Ground-state bootstrap of two coupled Kerr oscillators and one linear mode with two-photon driving

Bosonic modes a, b and c have, with no cut-off on the number of quanta,
  H = a†²a² + a†a + 2b†²b² + b†b − 0.25(b†² + b²) + 4c†c − 0.25(a†b + b†a) − 0.5(b†c + c†b) + (a†c + c†a).
Bound its lowest eigenvalue E₀ on both sides.

Bounds, including derived ones, are rounded outwards (lower ones down, upper ones up). Widths come from the printed numbers.

Means are taken in a ground state, averaged over (a, b, c) → (−a, −b, −c) and complex conjugation, so they are real. The equations of motion are
  [a, H] = 2a†a² + a − 0.25b + c
  [b, H] = 4b†b² − 0.25a − 0.5b† + b − 0.5c
  [c, H] = a − 0.5b + 4c
Stationarity, ⟨[O, H]⟩ = 0, gives
  O = a²: 4⟨a†a³⟩ + 4⟨a²⟩ − 0.5⟨ab⟩ + 2⟨ac⟩ = 0
  O = a†b: −2⟨a†b†a²⟩ + 4⟨b†²ab⟩ − 0.25⟨a†a⟩ − 0.5⟨ab⟩ − 0.5⟨c†a⟩ + 0.25⟨b†b⟩ − ⟨c†b⟩ = 0
  O = ab: 2⟨a†a²b⟩ + 4⟨b†ab²⟩ − 0.25⟨a²⟩ + 2⟨ab⟩ − 0.5⟨b†a⟩ − 0.5⟨ac⟩ − 0.25⟨b²⟩ + ⟨bc⟩ = 0
  O = b²: 8⟨b†b³⟩ − 0.5⟨ab⟩ + 6⟨b²⟩ − ⟨b†b⟩ − ⟨bc⟩ − 0.5 = 0
  O = c²: 2⟨ac⟩ − ⟨bc⟩ + 8⟨c²⟩ = 0
No operator lowers the ground energy, so ⟨O†[H, O]⟩ ≥ 0:
  O = a: −2⟨a†²a²⟩ − ⟨a†a⟩ + 0.25⟨b†a⟩ − ⟨c†a⟩ ≥ 0
  O = a†: 2⟨a†²a²⟩ + 5⟨a†a⟩ − 0.25⟨b†a⟩ + ⟨c†a⟩ + 1 ≥ 0
  O = b: −4⟨b†²b²⟩ + 0.25⟨b†a⟩ + 0.5⟨b²⟩ − ⟨b†b⟩ + 0.5⟨c†b⟩ ≥ 0
  O = b†: 4⟨b†²b²⟩ − 0.25⟨b†a⟩ − 0.5⟨b²⟩ + 9⟨b†b⟩ − 0.5⟨c†b⟩ + 1 ≥ 0
  O = a†a: 0.25⟨b†a⟩ − ⟨c†a⟩ ≥ 0
  O = a†b: 2⟨a†²b†a²b⟩ − 4⟨a†b†²ab²⟩ + 0.25⟨a†b†a²⟩ + 0.5⟨a†ab²⟩ + 4⟨a†b†ab⟩ + 0.5⟨a†c†ab⟩ − 0.25⟨b†²ab⟩ + ⟨b†c†ab⟩ − 4⟨b†²b²⟩ + 0.25⟨b†a⟩ + 0.5⟨b²⟩ + 0.5⟨c†b⟩ ≥ 0

For a short certificate, H equals −0.022 + (a†²)(a²) + Σ v†Gv, where the positive pivots of G's Gaussian elimination show that it is a sum of squares:
  v = (b², 1), G = [2, −0.172; −0.172, 0.0153], pivots ≈ 2.0, 5.1×10⁻⁴
    v†Gv = 2b†²b² − 0.172(b†² + b²) + 0.0153
  v = (c, b, a, b†), G = [4, −0.5, 1, 0; −0.5, 0.9933, −0.25, −0.078; 1, −0.25, 1, 0; 0, −0.078, 0, 0.0067], pivots ≈ 4.0, 0.93, 0.73, 1.4×10⁻⁵
    v†Gv = a†a − 0.25(a†b + b†a) + (a†c + c†a) − 0.078(b†² + b²) + b†b − 0.5(b†c + c†b) + 4c†c + 0.0067
So E₀ ≥ −0.022.

By themselves, squares O†O with O above weight 2 add nothing, since their leading terms can't cancel. They count in the rows that impose both ⟨O†O⟩ ≥ 0 and ⟨O†[H, O]⟩ ≥ 0. The weights are 1 for a and b and 2 for c. The table has the least and greatest ⟨H⟩ that the constraints allow, for all O up to a weight, from exactly checked semidefinite duals. The width between them is relative to 0.0213, the best upper bound's gain over the best coherent state, whose energy is about 0.

constraints | free moments | lower | upper | width | seconds
squares only | 31 | −0.021335 | none | — | 0.03
both, weight 2 | 48 | −0.021335 | −0.02090 | 0.020 | 0.1
both, weight 3 | 153 | −0.0213058444 | −0.0213058428 | 7.5×10⁻⁸ | 2

A trial state with 18 oscillator states a mode gives E₀ ≤ −0.0213058433.

With ⟨H⟩ at most the trial state's energy, the constraints bound other means, beside uncertified values.

mean of | certified at weight 3 | an optimum with squares only
a†a | [0.00005502, 0.00005528] | 0 within 10⁻⁴
b†b | [0.007355, 0.007357] | 0.0074
c†c | [0.00005233, 0.00005268] | 0 within 10⁻⁴
a†²a² | [0.00000003, 0.00000045] | 0 within 10⁻⁴
a†² + a² | [0.0009815, 0.0009820] | 0.00099
a†b + b†a | [0.001272, 0.001274] | 0.0013
a†b† + ab | [0.01474, 0.01475] | 0.015
a†b†ab | [0.0000535, 0.0000553] | 0 within 10⁻⁴

The vacuum gives E₀ ≤ 0. On the Fock states |0, 0, 0⟩, |0, 2, 0⟩,
  H = [0, −0.25√2; −0.25√2, 6],
and the vector (1, 0.06) gives E₀ ≤ −0.02075. The variance of i(a† − a) is in [0.9991, 0.9992], below the vacuum's 1. The covariance of a†a and b†b is positive, in [0.0000530, 0.0000549].